Building the Kantorovich potential of three electrons on 9 sites of a kagome lattice

A finite lattice model has three electrons, at most one per site. Along two unit vectors at 60°, the sites are A (3,0), B (1,1), C (0,2), D (1,2), E (2,2), F (3,2), G (4,2), H (5,2), J (1,3):

      A
   B
  C D E F G H
     J

The Coulomb pair energy 60/r is rounded to w = 60, 35, 30, 23, 20, 17, 17, 15, 13, 12 at squared distances r² = 1, 3, 4, 7, 9, 12, 13, 16, 21, 25. The mean occupations are ρ = A 0.3, B 0.2, C 0.1, D 0.5, E 0.7, F 0.5, G 0.2, H 0.1, J 0.4. A plan is a mixture of configurations (lists of occupied sites) with these means, and V is the least mean repulsion of any plan. No quantum state with these occupations has less.

The pair energies are
   B  C  D  E  F  G  H  J
A 35 23 30 35 30 23 17 23
B    60 60 35 23 17 13 30
C       60 30 20 15 12 35
D          60 30 20 15 60
E             60 30 20 60
F                60 30 35
G                   60 23
H                      17

Given any potential u on the sites, call a configuration's repulsion minus its sum of u its net energy. If c is the lowest of the 84 net energies, averaging gives V ≥ c + Σ u_i ρ_i. Start from the Hartree potential Σ_{j≠i} w_ij ρ_j, rounded: u = A 79, B 99, C 98, D 114, E 113, F 102, G 88, H 64, J 112. The lowest is BGJ, with c = 70 − 99 − 88 − 112 = −229, so V ≥ −229 + 309.2 = 80.2.

If every lowest configuration has at most k electrons in a set S, but ρ(S) > k, raising u on S by δ gains δ(ρ(S) − k), until a fuller configuration ties. Each step scans many sets for an S with a large gain. It lists the configurations that are lowest, then one that ties with them soonest and its present net energy.
1. S = ADEJ has ρ = 1.9 but gets 1 from BGJ. DGJ has 2 there, at 103 − 114 − 88 − 112 = −211, so δ = 18. Now u = (97, 99, 98, 132, 131, 102, 88, 64, 130), c = −247, V ≥ 96.4.
2. S = EFH has ρ = 1.3 but gets none from BGJ, DGJ. BFJ has 1 there, at 88 − 99 − 102 − 130 = −243, so δ = 4. Now u = (97, 99, 98, 132, 135, 106, 88, 68, 130), c = −247, V ≥ 101.6.
3. S = EF has ρ = 1.2 but gets at most 1 from BFJ, BGJ, DGJ. CEF has 2 there, at 110 − 98 − 135 − 106 = −229, so δ = 18. Now u = (97, 99, 98, 132, 153, 124, 88, 68, 130), c = −265, V ≥ 105.2.
4. S = ABDEH has ρ = 1.8 but gets 1 from BFJ, CEF. ADF has 2 there, at 90 − 97 − 132 − 124 = −263, so δ = 2. Now u = (99, 101, 98, 134, 155, 124, 88, 70, 130), c = −267, V ≥ 106.8.
5. S = DEFHJ has ρ = 2.2 but gets 2 from ADF, BFJ, CEF, DEG. DEH has 3 there, at 95 − 134 − 155 − 70 = −264, so δ = 3. Now u = (99, 101, 98, 137, 158, 127, 88, 73, 133), c = −273, V ≥ 107.4.
6. S = ABE has ρ = 1.2 but gets 1 from ADF, BFJ, CEF, DEG, DEH. AEJ has 2 there, at 118 − 99 − 158 − 133 = −272, so δ = 1. Now u = (100, 102, 98, 137, 159, 127, 88, 73, 133), c = −274, V ≥ 107.6.
7. S = DEFJ has ρ = 2.1 but gets 2 from ADF, AEJ, BFJ, CEF, DEG, DEH. DEF has 3 there, at 150 − 137 − 159 − 127 = −273, so δ = 1. Now u = (100, 102, 98, 138, 160, 128, 88, 73, 134), c = −276, V ≥ 107.7.

The lowest configurations can now be mixed into ρ, and such a plan attains the bound:
probability | configuration | repulsion | sum of u
0.2 | AEJ | 35 + 23 + 60 = 118 | 394
0.2 | BFJ | 23 + 30 + 35 = 88 | 364
0.2 | DEG | 60 + 20 + 30 = 110 | 386
0.1 | ADF | 30 + 30 + 30 = 90 | 366
0.1 | CEF | 30 + 20 + 60 = 110 | 386
0.1 | DEF | 60 + 30 + 60 = 150 | 426
0.1 | DEH | 60 + 15 + 20 = 95 | 371
Hence V = 0.2·118 + 0.2·88 + 0.2·110 + 0.1·90 + 0.1·110 + 0.1·150 + 0.1·95 = 107.7, which is 46.62 below the mean field, Σ_{i<j} w_ij ρ_i ρ_j = 154.32. Relative to that 46.62, the gap was 59% initially, 13% after step 2, 1.9% after step 4 and 0.21% after step 6.

Since c doesn't depend on ρ, the same u is a tangent bound for every other density:
charge moved | tangent bound | exact | an optimal plan
0.1 from C to F | 107.7 + 0.1·30 = 110.7 | 111.5 | 0.2 AFJ + 0.2 DEF + 0.2 DEG + 0.1 AEJ + 0.1 BEF + 0.1 BFJ + 0.1 DEH
0.2 from J to E | 107.7 + 0.2·26 = 112.9 | 113.7 | 0.2 AEJ + 0.2 BEF + 0.2 DEG + 0.1 ADF + 0.1 CEF + 0.1 DEF + 0.1 DEH
0.3 from A to D | 107.7 + 0.3·38 = 119.1 | 122.5 | 0.2 BEJ + 0.2 DEF + 0.2 DEG + 0.2 DFJ + 0.1 CDF + 0.1 DEH
0.3 from E to H | 107.7 − 0.3·87 = 81.6 | 85.8 | 0.3 DEH + 0.2 BFJ + 0.1 ADF + 0.1 AFJ + 0.1 AGJ + 0.1 CEG + 0.1 DFH